Bose–Hubbard model on the Shastry–Sutherland lattice at fixed chemical potential: moment bootstrap

Each site of the infinite Shastry–Sutherland lattice (a square lattice with orthogonal diagonals in every second square) holds any number of bosons, n = b†b. A site has 4 square bonds and 1 diagonal bond.
H = −Σ_square (b_i†b_j + h.c.) − 2 Σ_diagonal (b_i†b_j + h.c.) + 8 Σ n_i(n_i − 1) − 7 Σ n_i.
Bound e, the lowest energy per site over all particle numbers.

Bounds and proved ranges are rounded outwards (lower ends down, upper ends up). Gaps come from the rounded bounds.

For a first lower bound, dropping (b_i − b_j)†(b_i − b_j) ≥ 0 from every bond leaves 8n(n − 1) − 13n on each site. For n = 0, 1, 2, … this convex function starts 0, −13, −10, 9, so e ≥ −13.

Trial states give the upper bounds −8.67 from a mean-field product with ⟨n⟩ = 1.14 and |⟨b⟩| = 0.90; −8.79 from a product of clusters of 4 sites.

The bootstrap works with the moments of a large periodic lattice's ground state, which stays a ground state when averaged over the space group, complex conjugation and the global phase. Let 1 be a neighbour of site 0 across a square bond and 2 be a neighbour across a diagonal bond, and average over the choices. Then
e = −7⟨n⟩ + 8⟨b†²b²⟩ − 4⟨b₀†b₁⟩ − 2⟨b₀†b₂⟩.
Minimizing this under constraints that the ground state obeys gives a lower bound. For any operators O, the matrix ⟨O†O′⟩ is positive (positivity), and ⟨[H, O]⟩ = 0 (stationarity). As no O can lower the energy, the matrix G(O, O′) = ½⟨O†[H, O′] + O′†[H, O]⟩ is positive too (stability). For example,
G(b, b) = 7⟨n⟩ − 16⟨b†²b²⟩ + 4⟨b₀†b₁⟩ + 2⟨b₀†b₂⟩
G(b†, b†) = −7 + 25⟨n⟩ + 16⟨b†²b²⟩ − 4⟨b₀†b₁⟩ − 2⟨b₀†b₂⟩
G(n, n) = 4⟨b₀†b₁⟩ + 2⟨b₀†b₂⟩
G(b², b²) = −2⟨b†²b²⟩ − 32⟨b†³b³⟩ + 8⟨b₀†²b₀b₁⟩ + 4⟨b₀†²b₀b₂⟩
G(b†b², b†b²) = −9⟨b†²b²⟩ − 41⟨b†³b³⟩ − 16⟨b†⁴b⁴⟩ + 8⟨b₀†²b₀b₁⟩ + 4⟨b₀†²b₀b₂⟩ + 4⟨b₀†³b₀²b₁⟩ + 2⟨b₀†³b₀²b₂⟩
G(b†², b†²) = 4 + 200⟨n⟩ + 194⟨b†²b²⟩ + 32⟨b†³b³⟩ − 16⟨b₀†b₁⟩ − 8⟨b₀†b₂⟩ − 8⟨b₀†²b₀b₁⟩ − 4⟨b₀†²b₀b₂⟩
G(b, b†b²) = −9⟨b†²b²⟩ − 16⟨b†³b³⟩ + 4⟨b₀†²b₀b₁⟩ + 2⟨b₀†²b₀b₂⟩

The first rung is positivity for the operators 1, b₀², b₀³, and b, b† and n on site 0 and its 5 neighbours. Later rungs add stationarity and stability, which grow with the moments in use, and these groups of operators with their adjoints (not counting any that the first rung has):
hops (10 operators): b_i†b_j, n_j on bonds at site 0
far (22 operators): b within two steps
cubics (52 operators): b_i, n_i b_i, n_i b_j, b_i†b_j² on the hops' bonds
pairs (21 operators): b_i², b_i b_j there
quartics (31 operators): b_i†²b_i², b_i†²b_i b_j, n_i n_j there
integers: ⟨O†(n₀ − m)(n₀ − m − 1)O′⟩ is positive, for m = 0…3 and O of degree 2 or less
Each dual certificate is checked in interval arithmetic. Its residual is controlled by a priori bounds ⟨b†ᵏbᵏ⟩ ≤ 1.9, 1.5, 0.83, 0.67, … for k = 1, 2, …, which follow from G(bᵏ, bᵏ) ≥ 0.

Each row keeps the earlier constraints. Where there was a choice, the first column shows the gap that each candidate would leave, and the best was taken. Gaps to −8.79 are relative to the size of the best trial state's hopping energy, which is 4.85.
gap if added | added | moments | largest matrix | e ≥ | gap | seconds (other candidates excluded)
– | first rung | 15 | 7 | −13.79 | 103% | 0.03
– | stationarity and stability | 30 | 7 | −13.79 | 103% | 0.02
hops 25%, far 103%, cubics 24%, pairs 103%, quartics 69%, integers 87% | cubics | 167 | 32 | −9.94 | 24% | 0.07
hops 15%, far 23%, pairs 22%, quartics 14%, integers 19% | quartics | 387 | 38 | −9.48 | 14% | 0.2
hops 11%, far 13%, pairs 14%, integers 14% | hops | 1339 | 48 | −9.32 | 11% | 3
far 8.9%, pairs 11%, integers 11% | far | 1782 | 48 | −9.22 | 8.9% | 7
pairs 8.9%, integers 8.7% | integers | 1782 | 48 | −9.21 | 8.7% | 8
– | pairs | 1782 | 48 | −9.21 | 8.7% | 9
The last rung has 205 stationarity equations. Its gap is 17% without stability, 15%* without quartics, 12% without hops, 12% without cubics, 11% without far, 8.9% without integers and still 8.7% without pairs or without stationarity. An asterisk means that the solver stalled short of the optimum, and the entry is the best that was certified with those constraints or some of them.

Some optimal moments of the first and last rungs follow. They are uncertified, and quantities at an optimum use their unrounded values. Extremizing a moment on the last rung, with the energy held below the best trial state's, proves a range for it. A dash marks a first-rung moment that isn't in e, or a range that wasn't calculated.
moment | first rung | last rung | proved range
⟨n⟩ | 1.31 | 1.15 | 1.02 to 1.26
⟨b†²b²⟩ | 0.41 | 0.48 | 0.25 to 0.66
⟨b₀†b₁⟩ | 1.31 | 0.82 | 0.53 to 0.95
⟨b₀†b₂⟩ | 1.312 | 0.866 | –
⟨n₀n₁⟩ | – | 1.268 | –
⟨b†³b³⟩ | – | 0.059 | –
At the last optimum, G(b, b†b²)² ≤ G(b, b) G(b†b², b†b²) reads 1.38² ≤ 5.36 × 1.82. The density is strictly between 1 and 2, which excludes a Mott insulator of integer filling. In all, −9.21 ≤ e ≤ −8.79. Fitted to the last rung's moments, the operator A ≈ b₀ + 1.56n₀b₀ − 0.28 Σ_square b_j − 0.62 Σ_diagonal b_j + 0.053n₀ Σ_square b_j + 0.063n₀ Σ_diagonal b_j − 0.14 Σ_square n_j b_j − 0.39 Σ_diagonal n_j b_j has ⟨A†A⟩ = 0.0013 before rounding, against 1.1 for its first term alone, so its square is a nearly tight constraint.

With stationarity, stability, cubics, quartics and hops added, at other chemical potentials:
coefficient of Σ n | e ≥ | trial state's e | ⟨n⟩
1 | −1.98 | −1.65 | 0.46 to 0.81
−3 | −5.21 | −4.70 | 0.73 to 1.08
−11 | −14.47 | −13.85 | 1.21 to 1.60
−15 | −20.67 | −19.98 | 1.47 to 1.85